A Landau-level droplet of ten spin-polarized fermions at L = 86 with Coulomb repulsion: bounds from smaller clusters

Ten spin-polarized fermions in the plane are restricted to one Landau level, with orbitals of angular momentum 0, 1, 2, … and total angular momentum L = 86, which leaves 19,466 states. A pair of relative angular momentum m (odd) has the energy V_m = (2m − 1)!!/(2m)!!, which is 1/r in the lowest level, scaled. Bound the least interaction energy E.

Bounds are rounded outwards (lower ones down, upper ones up), the certificate's constant down, and the first term of each S(x) up. Gaps come from the printed numbers.

The energy is Σ V_m n_m, where n_m ≥ 0 is the mean number of pairs with that m, so conditions on the n_m bound it from below. The m of the 45 pairs sum to 10/2 times the part of L that isn't in the centre of mass, so Σ m n_m ≤ 10·86/2 = 430, a mean m ≤ 86/9. The optimum, on the convex hull of V_m, is n₉ = 32.5 and n₁₁ = 12.5, with V₉ ≈ 0.1855 and V₁₁ ≈ 0.1682, so E ≥ 32.5·0.1855 + 12.5·0.1682 → 8.13.

The guiding-centre structure factor at wave number √x is a mean square. Averaged over directions, that says S(x) = 5 exp(x/2) + Σ n_m L_m(x) ≥ 0, with Laguerre's L_m. With the first term rounded up, that optimum has S(0.4) ≈ 6.11 + 32.5·(−0.492) + 12.5·(−0.445) ≈ −15.4. Imposing it at 19 points up to x = 5 gives 9.88, at n₃ ≈ 18.57, n₉ ≈ 3.53, n₁₁ ≈ 13.25, n₁₉ ≈ 2.98 and n₂₁ ≈ 6.67 (rounded afterwards). The rounded certificate is V_m ≥ 0.3631 − 0.012 m + 0.171 L_m(0.4) + 0.0245 L_m(1.2) + 0.00274 L_m(1.5) for m = 1, 3, …, 85, so E ≥ 45·0.3631 − 0.012·430 − 0.171·6.11 − 0.0245·9.12 − 0.00274·10.59 ≥ 9.88.

Clusters give another bound. Let e_k(M) be the least energy of k particles with angular momentum M. Any k of the ten have the same energy per pair as the whole, and a mean internal M ≤ 86(k − 1)/9, so the lower convex hull of e_k over all M ≤ 86 bounds that energy. Only M near the mean are listed, but the hull also takes in the others, bounded by diagonalization or by the hull for k − 1.
k = 3, mean M ≤ 172/9: for M = 15 to 24, e₃ ≥ 0.6234, 0.6234, 0.6117, 0.5682, 0.5682, 0.5597, 0.5255, 0.5255, 0.5188, 0.4912. The hull rests on M = 18 and 21, so E ≥ (45/3)·[(17/27)·0.5682 + (10/27)·0.5255] ≥ 8.28.
k = 4, mean M ≤ 86/3: for M = 24 to 33, e₄ ≥ 1.305, 1.2838, 1.219, 1.219, 1.2018, 1.1857, 1.1322, 1.1322, 1.1183, 1.1052. The hull rests on M = 26 and 30, so E ≥ (45/6)·[(1/3)·1.219 + (2/3)·1.1322] ≥ 8.70.

From above, the best single configuration, in the orbitals 0, 1, 7, 8, 9, 10, 11, 12, 13, 15, has n₁, n₃, …, n₁₅ ≈ 5.50, 6.72, 6.47, 5.51, 4.00, 2.70, 2.16, 2.42 and, from all its unrounded n_m, E ≤ 10.68. Diagonalization gives 3.72, 9.34, 5.88, 4.38, 4.09, 3.51, 2.86, 2.41 and E ≤ 10.38, with one unit of L in the centre of mass.
bound | largest matrix | E ≥ | gap/10.38 | time
pairs | 1 | 8.13 | 22% | –
pairs and S(x) | 1 | 9.88 | 4.8% | 0.1 s
k = 3 | 48 | 8.28 | 20% | 20 ms
k = 4 | 411 | 8.70 | 16% | 0.3 s

For L = 83 to 88, the best of these methods, rerun at each L, put E in [10.06, 10.52], [10.00, 10.49], [9.94, 10.38], [9.88, 10.38], [9.82, 10.29], [9.76, 10.28].